Completing the square for a particle on the 4-sphere

(a) A particle on the unit 4-sphere has H = −∇² + V with V = cos²θ − 2 cos⁴θ (ħ²/2m = 1), where θ is the angle from a pole. E₀ is its lowest energy. Bound E₀ from below by factorizing H, and from above by a trial state.
(b) As in (a), with V = cos²θ − 4 cos⁴θ.
(c) As in (a), with V = cos²θ − 16 cos⁴θ.

Bounds are rounded outwards (lower ones down, upper ones up). Gaps, and the percentages by which bounds miss, come from the rounded numbers as printed.

(a) The ground state has no node, so work among functions of θ alone. Here ∇²ψ = ψ″ + 3ψ′ cot θ, with weight sin³θ. With c = cos θ ∈ [−1, 1], V = c² − 2c⁴.

For real W(θ), integrating ‖ψ′ + Wψ‖² by parts gives H = A†A + U, with A = d/dθ + W and U = V + div W − W², where div W = W′ + 3W cot θ. As A†A ≥ 0, E₀ ≥ inf U, and a number lies under U if the difference can be written with no negative term.

With W = ac³ sin θ, U = a²c⁸ − a²c⁶ + (7a − 2)c⁴ + (1 − 3a)c², and inf U is largest near a = 0.250. For W = (c³/4) sin θ,
  div W = 7c⁴/4 − 3c²/4 and W² = c⁶/16 − c⁸/16
  U = c⁸/16 − c⁶/16 − c⁴/4 + c²/4
  U = c²(1 − c²)[(1 − c²)(c²/16 + 1/16) + 3/16] ≥ 0
so E₀ ≥ 0.

Upper bound. The mean energy of any trial state is at least E₀. Take ψ = 1 + c²/30, so that ψ′ = −(c/15) sin θ. Averaging over the normalized measure, ⟨cⁿ⁺²⟩/⟨cⁿ⟩ = (n + 1)/(n + 5) and odd moments vanish, so ⟨c²⟩ = 1/5, ⟨c⁴⟩ = 3/35, ⟨c⁶⟩ = 1/21 and ⟨c⁸⟩ = 1/33. Then
  norm = ⟨c⁴/900 + c²/15 + 1⟩ = 1/10500 + 1/75 + 1 = 3547/3500
  kinetic = ⟨−c⁴/225 + c²/225⟩ = −1/2625 + 1/1125 = 4/7875
  potential = ⟨−c⁸/450 − 119c⁶/900 − 29c⁴/15 + c²⟩ = −1/14850 − 17/2700 − 29/175 + 1/5 = 43/1540
and E₀ ≤ (4/7875 + 43/1540)/(3547/3500) = 9851/351153 < 0.02806.

So 0.00000 ≤ E₀ ≤ 0.02806, a gap of 2.7% of the zero-point energy (1.03). Numerically (uncertified) E₀ ≈ 0.027661. On the same scale the lower bound misses it by 2.7%, and the upper by 0.039%. In the numerical state, ⟨A†A⟩ makes up under 1% of E₀ and ⟨U⟩ the rest.

(b) With c = cos θ ∈ [−1, 1], V = c² − 4c⁴.

With W = ac³ sin θ, U = a²c⁸ − a²c⁶ + (7a − 4)c⁴ + (1 − 3a)c², and inf U is largest near a = 0.833. For W = c³ sin θ,
  div W = 7c⁴ − 3c² and W² = c⁶ − c⁸
  U = c⁸ − c⁶ + 3c⁴ − 2c²
  U + 3/8 = c⁸ − c⁶ + 3c⁴ − 2c² + 3/8 = c⁴(c² − 1/2)² + (8/3)(c² − 3/8)² + c⁴/12 ≥ 0
so E₀ ≥ −3/8 = −0.375.

Upper bound. Take ψ = 1 + c²/4, so that ψ′ = −(c/2) sin θ. Averaging over the normalized measure, ⟨cⁿ⁺²⟩/⟨cⁿ⟩ = (n + 1)/(n + 5) and odd moments vanish, so ⟨c²⟩ = 1/5, ⟨c⁴⟩ = 3/35, ⟨c⁶⟩ = 1/21 and ⟨c⁸⟩ = 1/33. Then
  norm = ⟨c⁴/16 + c²/2 + 1⟩ = 3/560 + 1/10 + 1 = 619/560
  kinetic = ⟨−c⁴/4 + c²/4⟩ = −3/140 + 1/20 = 1/35
  potential = ⟨−c⁸/4 − 31c⁶/16 − 7c⁴/2 + c²⟩ = −1/132 − 31/336 − 3/10 + 1/5 = −1231/6160
and E₀ ≤ (1/35 − 1231/6160)/(619/560) = −1055/6809 < −0.1549.

So −0.3750 ≤ E₀ ≤ −0.1549, a gap of 7.8% of the zero-point energy (2.84). Numerically (uncertified) E₀ ≈ −0.15843. On the same scale the lower bound misses it by 7.6%, and the upper by 0.12%. In the numerical state, ⟨A†A⟩ makes up under 1% of E₀ + 3/8 and ⟨U + 3/8⟩ the rest.

(c) With c = cos θ ∈ [−1, 1], V = c² − 16c⁴.

With W = ac sin θ, U = (a² − 16)c⁴ + (−a² + 5a + 1)c² − a, and inf U is largest near a = 3.00. For W = 3c sin θ,
  div W = 15c² − 3 and W² = 9c² − 9c⁴
  U = −7c⁴ + 7c² − 3
  U + 3 = 7c² − 7c⁴ = 7c²(1 − c²) ≥ 0
so E₀ ≥ −3.

With W = (bc³ + ac) sin θ, U = b²c⁸ + (2ab − b²)c⁶ + (a² − 2ab + 7b − 16)c⁴ + (−a² + 5a − 3b + 1)c² − a, and inf U is largest near a = 2.06 and b = 1.48. For W = (4c³/3 + 25c/12) sin θ,
  div W = 28c⁴/3 + 77c²/12 − 25/12 and W² = −16c⁸/9 − 34c⁶/9 + 175c⁴/144 + 625c²/144
  U = 16c⁸/9 + 34c⁶/9 − 1135c⁴/144 + 443c²/144 − 25/12
  U + 417/200 = c²(c² − 7/10)²(16c²/9 + 94/15) + 73c⁴/3600 + 103c²/18000 + 1/600 ≥ 0
so E₀ ≥ −417/200 = −2.085.

Upper bound. Take ψ = 1 + 2c², so that ψ′ = −4c sin θ. Averaging over the normalized measure, ⟨cⁿ⁺²⟩/⟨cⁿ⟩ = (n + 1)/(n + 5) and odd moments vanish, so ⟨c²⟩ = 1/5, ⟨c⁴⟩ = 3/35, ⟨c⁶⟩ = 1/21 and ⟨c⁸⟩ = 1/33. Then
  norm = ⟨4c⁴ + 4c² + 1⟩ = 12/35 + 4/5 + 1 = 15/7
  kinetic = ⟨−16c⁴ + 16c²⟩ = −48/35 + 16/5 = 64/35
  potential = ⟨−64c⁸ − 60c⁶ − 12c⁴ + c²⟩ = −64/33 − 20/7 − 36/35 + 1/5 = −6497/1155
and E₀ ≤ (64/35 − 6497/1155)/(15/7) = −877/495 < −1.771.

A more flexible state does better. Take ψ = 1 + 3c²/4 + 7c⁴/4, so that ψ′ = (−7c³ − 3c/2) sin θ. With ⟨c¹⁰⟩ = 3/143 and ⟨c¹²⟩ = 1/65 as well,
  norm = ⟨49c⁸/16 + 21c⁶/8 + 65c⁴/16 + 3c²/2 + 1⟩ = 49/528 + 1/8 + 39/112 + 3/10 + 1 = 8621/4620
  kinetic = ⟨−49c⁸ + 28c⁶ + 75c⁴/4 + 9c²/4⟩ = −49/33 + 4/3 + 45/28 + 9/20 = 2201/1155
  potential = ⟨−49c¹² − 623c¹⁰/16 − 499c⁸/8 − 319c⁶/16 − 29c⁴/2 + c²⟩ = −49/65 − 1869/2288 − 499/264 − 319/336 − 87/70 + 1/5 = −65503/12012
and E₀ ≤ (2201/1155 − 65503/12012)/(8621/4620) < −1.901.

So −2.085 ≤ E₀ ≤ −1.901, a gap of 1.4% of the zero-point energy (13.1). Numerically (uncertified) E₀ ≈ −1.9092. On the same scale the lower bounds −3.000 and −2.085 miss it by 8.3% and 1.3%, and the upper bounds −1.771 and −1.901 by 1.1% and 0.063%. In the numerical state, and for the last W, ⟨A†A⟩ makes up under 1% of E₀ + 417/200 and ⟨U + 417/200⟩ the rest.